Bounds on the charge gap of an 11-site piece of the triangular lattice in the extended Hubbard model

The sites, with one orbital each, lie on a triangular grid:

   1   2
 3   4       5   6
       7   8   9
    10  11

The 16 nearest-neighbour bonds are 1–2, 3–4, 5–6, 7–8–9, 10–11, 1–3, 1–4, 2–4, 4–7, 5–8, 5–9, 6–9, 7–10, 7–11 and 8–11. The Hamiltonian is H = −t Σ hᵢⱼ + U Σ nᵢ↑nᵢ↓ + V Σ (nᵢ − 1)(nⱼ − 1), where hᵢⱼ = Σσ (c†ᵢσ cⱼσ + h.c.) hops along a bond. Here t = −1, U = 4 and V = 1.5 on the bonds, so energies are in units of |t|.

E(N) is the lowest energy of this finite lattice model with N electrons and any spin. We bound Δ = E(12) + E(10) − 2E(11).

Bounds are rounded outwards (lower ones down, upper ones up). Differences and percentages come from the printed numbers.

The one-electron levels are −2.1545, −1.7243, −1.3487, −1 (twice), −0.4527, 0 (twice), 1.9532, 2.5924 and 3.1346, so 11 free electrons leave an open shell, with one in the orbital at −0.4527. Site by site, the frontier orbital is (0.43, 0.15, 0.15, −0.50, 0.03, −0.14, −0.51, 0.09, 0.03, 0.23, 0.41) at −0.4527. The interaction alone is least for occupations such as 11111111110, 11111111111 and 21111111111, with 10, 11 and 12 electrons.

energy | N = 10 | N = 11 | N = 12 | second difference
free electrons | −14.4550 | −14.9077 | −15.3604 | 0.0000
least interaction energy | 0 | 0 | 4 | 4
best determinant found (upper bounds) | −8.814 | −7.640 | −5.785 | 0.681
Lanczos vector (upper bounds) | −9.640 | −8.481 | −6.650 | 0.672

The Lanczos vectors have spins 0, 1/2 and 0. To prove Δ > 0, lower bounds on E(10) and E(12) must add up to more than 2×(−8.481) = −16.962. For each N we minimize ⟨H⟩ over moments for which ⟨A†B⟩ is a positive semidefinite matrix and ⟨A†(Σnᵢ − N)⟩ = 0, averaging over the four permutations of the sites that preserve H, and verify the dual solution in interval arithmetic. For N = 11 every multiplet has a member with total Sᶻ = ½, so that is fixed too. Rung 0 draws A and B from 1, cᵢσ, nᵢ, nᵢ↑nᵢ↓, cᵢ↑cᵢ↓ and the spins Sᵢ, and each later rung adds a family, all together with adjoints, spin-rotated images and i ↔ j.

rung | added | most moments | seconds | E(10) ≥ | E(11) ≥ | E(12) ≥ | Δ ≥ | Δ ≤
0 | – | 515 | 0.3 | −14.950 | −14.060 | −11.536 | −9.524 | 11.830
1 | nᵢ↓cᵢ↑ on the 11 sites | 739 | 0.5 | −13.414 | −12.151 | −10.106 | −6.558 | 8.012
2 | Sᶻᵢcⱼ↑ + S⁻ᵢcⱼ↓ on the 16 bonds | 1928 | 5.2 | −12.855 | −11.588 | −9.641 | −5.534 | 6.886
3 | nᵢcⱼ↑ on the 16 bonds | 3728 | 22 | −10.584 | −9.381 | −7.419 | −1.041 | 2.472

No rung decides the sign of Δ, which the trial states put at 0.672. The last brackets on the three energies are 0.944, 0.900 and 0.769 wide, which makes that on Δ 3.513 wide, or 523% of the trial states' |Δ|.

Rung 2 gives these bounds when it is told less about the sector.

rung 2 with | E(10) ≥ | E(11) ≥ | E(12) ≥ | Δ ≥ | Δ ≤
no condition on Sᶻ | −12.855 | −11.610 | −9.641 | −5.534 | 6.930
only ⟨Σnᵢ⟩ = N | −12.954 | −11.719 | −9.755 | −5.747 | 7.148

These are some of the last rung's uncertified moments, with the symmetry-averaged trial states' in brackets.

moment | N = 10 | N = 11 | N = 12
⟨n₁⟩ | 0.996 (1.111) | 1.056 (1.004) | 1.129 (0.998)
⟨n₂⟩ | 0.797 (0.683) | 0.937 (1.039) | 1.030 (1.105)
⟨n₄⟩ | 0.990 (1.134) | 1.021 (0.856) | 1.081 (1.010)
⟨n₅⟩ | 0.946 (0.891) | 1.078 (1.247) | 1.258 (1.321)
⟨n₆⟩ | 0.877 (0.936) | 0.932 (0.790) | 0.969 (0.906)
⟨n₇⟩ | 0.913 (0.896) | 1.014 (0.954) | 1.124 (1.258)
⟨n₈⟩ | 0.898 (0.903) | 0.929 (0.802) | 0.912 (0.747)
Σ⟨nᵢ↑nᵢ↓⟩ | 1.211 (1.359) | 1.657 (1.685) | 2.320 (2.438)

Around other electron numbers, rung 2 gives:

N | E(N) ≥ | E(N) ≤ | Δ ≥ | trial Δ | Δ ≤
7 | −11.287 | −8.458 | – | – | –
8 | −12.783 | −9.842 | −4.920 | 0.967 | 6.849
9 | −13.317 | −10.259 | −5.120 | 1.036 | 7.152
10 | −12.855 | −9.640 | −5.625 | 0.540 | 6.970
11 | −11.588 | −8.481 | −5.534 | 0.672 | 6.886
12 | −9.641 | −6.650 | −5.111 | 1.038 | 7.020
13 | −6.823 | −3.781 | −5.261 | 0.500 | 6.584
14 | −3.182 | −0.412 | −4.632 | 1.091 | 6.631
15 | 1.367 | 4.048 | – | – | –